Local energies for the Bose–Hubbard model on a graph of six sites and seven bonds

The bonds ⟨ij⟩ are 1–2, 1–3, 1–4, 2–5, 3–5, 4–5, 5–6. N bosons have H = −Σ t(bᵢ†bⱼ + bⱼ†bᵢ) + Σ U nᵢ(nᵢ − 1)/2. Enclose the lowest eigenvalue E₀ for
  (a) N = 2; t = 3; U = 4
  (b) N = 2; t = 3 on 5–6 and 2 elsewhere; U = 4 on site 5, 20 on site 6 and 3 elsewhere

Bounds are rounded outwards (lower ones down, upper ones up). Percentages come from the rounded numbers as printed.

(a) Use the symmetric wavefunction ψ of the N positions, labelled by the sites' occupations. A hop from a site with n bosons then carries a factor n. No off-diagonal element is positive, so by Perron–Frobenius some ground state is nonnegative and has every symmetry. Up to the site permutations (2 3 4) and (2 3), the amplitudes (with their weights) are ψ₁ on 200000 (1), ψ₂ on 110000 (6), ψ₃ on 100010 (2), ψ₄ on 100001 (2), ψ₅ on 020000 (3), ψ₆ on 011000 (6), ψ₇ on 010010 (6), ψ₈ on 010001 (6), ψ₉ on 000020 (1), ψ₁₀ on 000011 (2), ψ₁₁ on 000002 (1). The weight w counts the configurations that share an amplitude, times N!/Π nᵢ!. H is symmetric for the squared norm Σ wψ², and ⟨H⟩ = Σ wψ(Hψ)/Σ wψ². On the amplitudes, H acts as
  (Hψ)₁ = 4ψ₁ − 18ψ₂
  (Hψ)₂ = −3ψ₁ − 3ψ₃ − 3ψ₅ − 6ψ₆
  (Hψ)₃ = −9ψ₂ − 3ψ₄ − 9ψ₇
  (Hψ)₄ = −3ψ₃ − 9ψ₈
  (Hψ)₅ = −6ψ₂ + 4ψ₅ − 6ψ₇
  (Hψ)₆ = −6ψ₂ − 6ψ₇
  (Hψ)₇ = −3ψ₃ − 3ψ₅ − 6ψ₆ − 3ψ₈ − 3ψ₉
  (Hψ)₈ = −3ψ₄ − 3ψ₇ − 3ψ₁₀
  (Hψ)₉ = −18ψ₇ + 4ψ₉ − 6ψ₁₀
  (Hψ)₁₀ = −9ψ₈ − 3ψ₉ − 3ψ₁₁
  (Hψ)₁₁ = −6ψ₁₀ + 4ψ₁₁
The row sums are −14, −15, −21, −12, −8, −12, −18, −9, −20, −15, −2, so E₀ ≥ −21 (Gershgorin).

For any positive ψ, the lowest level is a weighted average of the entry-by-entry ratios Hψ/ψ, as the overlap of ψ with that nonnegative ground state shows. So the least ratio is a lower bound (Barta), while ⟨H⟩ is an upper bound. ψ = (4, 4, 6, 3, 3, 4, 5, 3, 6, 4, 2) gives Hψ = (−56, −63, −90, −45, −42, −54, −78, −36, −90, −51, −16), with ratios −14, −15.75, −15, −15, −14, −13.5, −15.6, −12, −15, −12.75, −8. The least gives E₀ ≥ −63/4 = −15.75, and ⟨H⟩ = (−224 − 1512 − 1080 − 270 − 378 − 1296 − 2340 − 648 − 540 − 408 − 32)/(16 + 96 + 72 + 18 + 27 + 96 + 150 + 54 + 36 + 32 + 4) = −8728/601 ≤ −14.5224.

ψ = (10, 10, 15, 6, 7, 9, 12, 5, 14, 7, 3) gives Hψ = (−140, −150, −216, −90, −104, −132, −177, −75, −202, −96, −30), with ratios of about −14, −15, −14.4, −15, −14.86, −14.67, −14.75, −15, −14.43, −13.71, −10. The least gives E₀ ≥ −15, and ⟨H⟩ = (−1400 − 9000 − 6480 − 1080 − 2184 − 7128 − 12744 − 2250 − 2828 − 1344 − 90)/(100 + 600 + 450 + 72 + 147 + 486 + 864 + 150 + 196 + 98 + 9) ≤ −14.6683.

Hence −15 ≤ E₀ ≤ −14.6683, a gap of 2.3% of the trial energy's depth below the best unsymmetrized configuration (at 0). Numerically (uncertified) E₀ ≈ −14.6787, so the lower bound has 97% of the slack.

(b) Now
  (Hψ)₁ = 3ψ₁ − 12ψ₂
  (Hψ)₂ = −2ψ₁ − 2ψ₃ − 2ψ₅ − 4ψ₆
  (Hψ)₃ = −6ψ₂ − 3ψ₄ − 6ψ₇
  (Hψ)₄ = −3ψ₃ − 6ψ₈
  (Hψ)₅ = −4ψ₂ + 3ψ₅ − 4ψ₇
  (Hψ)₆ = −4ψ₂ − 4ψ₇
  (Hψ)₇ = −2ψ₃ − 2ψ₅ − 4ψ₆ − 3ψ₈ − 2ψ₉
  (Hψ)₈ = −2ψ₄ − 3ψ₇ − 2ψ₁₀
  (Hψ)₉ = −12ψ₇ + 4ψ₉ − 6ψ₁₀
  (Hψ)₁₀ = −6ψ₈ − 3ψ₉ − 3ψ₁₁
  (Hψ)₁₁ = −6ψ₁₀ + 20ψ₁₁
The row sums are −9, −10, −15, −9, −5, −8, −13, −7, −14, −12, 14, so E₀ ≥ −15.

ψ = (4, 4, 6, 4, 3, 4, 5, 3, 6, 4, 1) gives Hψ = (−36, −42, −66, −36, −27, −36, −55, −31, −60, −39, −4), with ratios of about −9, −10.5, −11, −9, −9, −9, −11, −10.33, −10, −9.75, −4. The least gives E₀ ≥ −11, and ⟨H⟩ = (−144 − 1008 − 792 − 288 − 243 − 864 − 1650 − 558 − 360 − 312 − 4)/(16 + 96 + 72 + 32 + 27 + 96 + 150 + 54 + 36 + 32 + 1) = −6223/612 ≤ −10.1683.

ψ = (11, 12, 20, 11, 9, 11, 16, 9, 19, 12, 3) gives Hψ = (−111, −124, −201, −114, −85, −112, −167, −94, −188, −120, −12), with ratios of about −10.09, −10.33, −10.05, −10.36, −9.44, −10.18, −10.44, −10.44, −9.89, −10, −4. The least gives E₀ ≥ −94/9 ≥ −10.4445, and ⟨H⟩ = (−1221 − 8928 − 8040 − 2508 − 2295 − 7392 − 16032 − 5076 − 3572 − 2880 − 36)/(121 + 864 + 800 + 242 + 243 + 726 + 1536 + 486 + 361 + 288 + 9) ≤ −10.2149.

Hence −10.4445 ≤ E₀ ≤ −10.2149, a gap of 2.2% of the trial energy's depth below the best unsymmetrized configuration (at 0). Numerically E₀ ≈ −10.2215, so the lower bound has 97% of the slack.